Delsarte–Yudin bounds for 19 particles on the sphere S⁷ with the attractive–repulsive power law r² − 3r

N = 19 classical particles lie on the unit sphere in ℝ⁸, and r is the chord between two. The energy E sums r² − 3r over all 171 pairs, and E₀ is its minimum. Particles may coincide.

Bounds, including those on the energy's second difference in N, are rounded outwards (lower ones down, upper ones up). Gaps and the slack on the trial come from the printed bounds.

Write r² − 3r as f(t), with t = x·y = 1 − r²/2. The zonal polynomials of S⁷ are P₁ = t, P₂ = (8t² − 1)/7, P₃ = (10t³ − 3t)/7, P₄ = (40t⁴ − 20t² + 1)/21, P₅ = (56t⁵ − 40t³ + 5t)/21, … By the addition theorem, each structure factor S_k = 1 + (2/19) Σ_pairs P_k(t) is a sum of squares. For h = Σ c_k P_k,
E = 180.5 c₀ − 9.5 h(1) + Σ_pairs (f − h) + 9.5 Σ_(k≥1) c_k S_k,
so E₀ ≥ 180.5 c₀ − 9.5 h(1) if h ≤ f and c₁, c₂, … ≥ 0. Numerically f = −2.17 + 0.223 P₁ + 0.572 P₂ + 0.289 P₃ + 0.181 P₄ + 0.126 P₅ + 0.0933 P₆ + 0.0724 P₇ + 0.0580 P₈ + … No coefficient with 1 ≤ k ≤ 20 is below −10⁻⁵.

Linear programs find h, and interval arithmetic proves h ≤ f. The dual optimum (uncertified) gives a particle w partners at each contact point t, and its first negative S_k shows the least degree worth trying next.
degree | t (w) with w ≥ 0.01 | f(t) | lower bound | next S_k ≤ −0.002 (k ≤ 14) | seconds
1 | −0.056 (18) | −2.248 | −384.38 | S₂ = −1.5 | 0.05
2 | −1 (1.4), 0.022 (16.6) | −2, −2.24 | −379.877 | S₃ = −0.52 | 0.05
3 | −0.75 (2.4), 0.05 (15.6) | −2.112, −2.235 | −379.453 | – | 0.05

The best of 300 descents has, numerically, 2 kinds of site (14 + 5). Its pairs lie at t = −1 (×7), −0.809 (×5), −1/6 (×42), 0 (×70), 1/6 (×42), 0.309 (×5), where f = −2.000, −2.088, −2.249, −2.243, −2.206, −2.145 (at the unrounded t). Its S_k start 0, 0.0025, 0, 2.4, 0.22, 1.6, 0.28, 1.8. Its verified energy gives −379.453 ≤ E₀ ≤ −379.283. Random positions average −370.725, so the correlation energy (the amount that the upper bound saves) is 8.558. Relative to the correlation energy, the gap is 60% at degree 1, 6.9% at 2 and 2.0% at 3.

A short certificate is exactly
h = −2.1803 + 0.166 P₁ + 0.438 P₂ + 0.095 P₃,
with h ≤ f proved on 12 subintervals. It has h(1) = −1.4813 against f(1) = 0, so E₀ ≥ −379.472. Its slack on the trial is 0.189. From unrounded values, S₂ supplies 5.5% of that. The table shares out the rest, assigning the trial's pairs to the nearest local minimum of f − h.
t | P₁, P₂, P₃ | f | h | pairs | share of slack
−0.752 | −0.752, 0.503, −0.285 | −2.1117 | −2.1117 | 12 | 12.7%
0.049 | 0.049, −0.14, −0.021 | −2.2354 | −2.2355 | 159 | 81.8%

The same h gives E₀ ≥ −1.09015N² + 0.74065N for every N.
N | lower | upper
17 | −302.463 | −302.303
18 | −339.877 | −339.741
19 | −379.472 | −379.283
20 | −421.247 | −421.057
21 | −465.203 | −464.944
With the best bounds for 19, this puts E₀(20) − 2E₀(19) + E₀(18) between −2.56 and −1.89.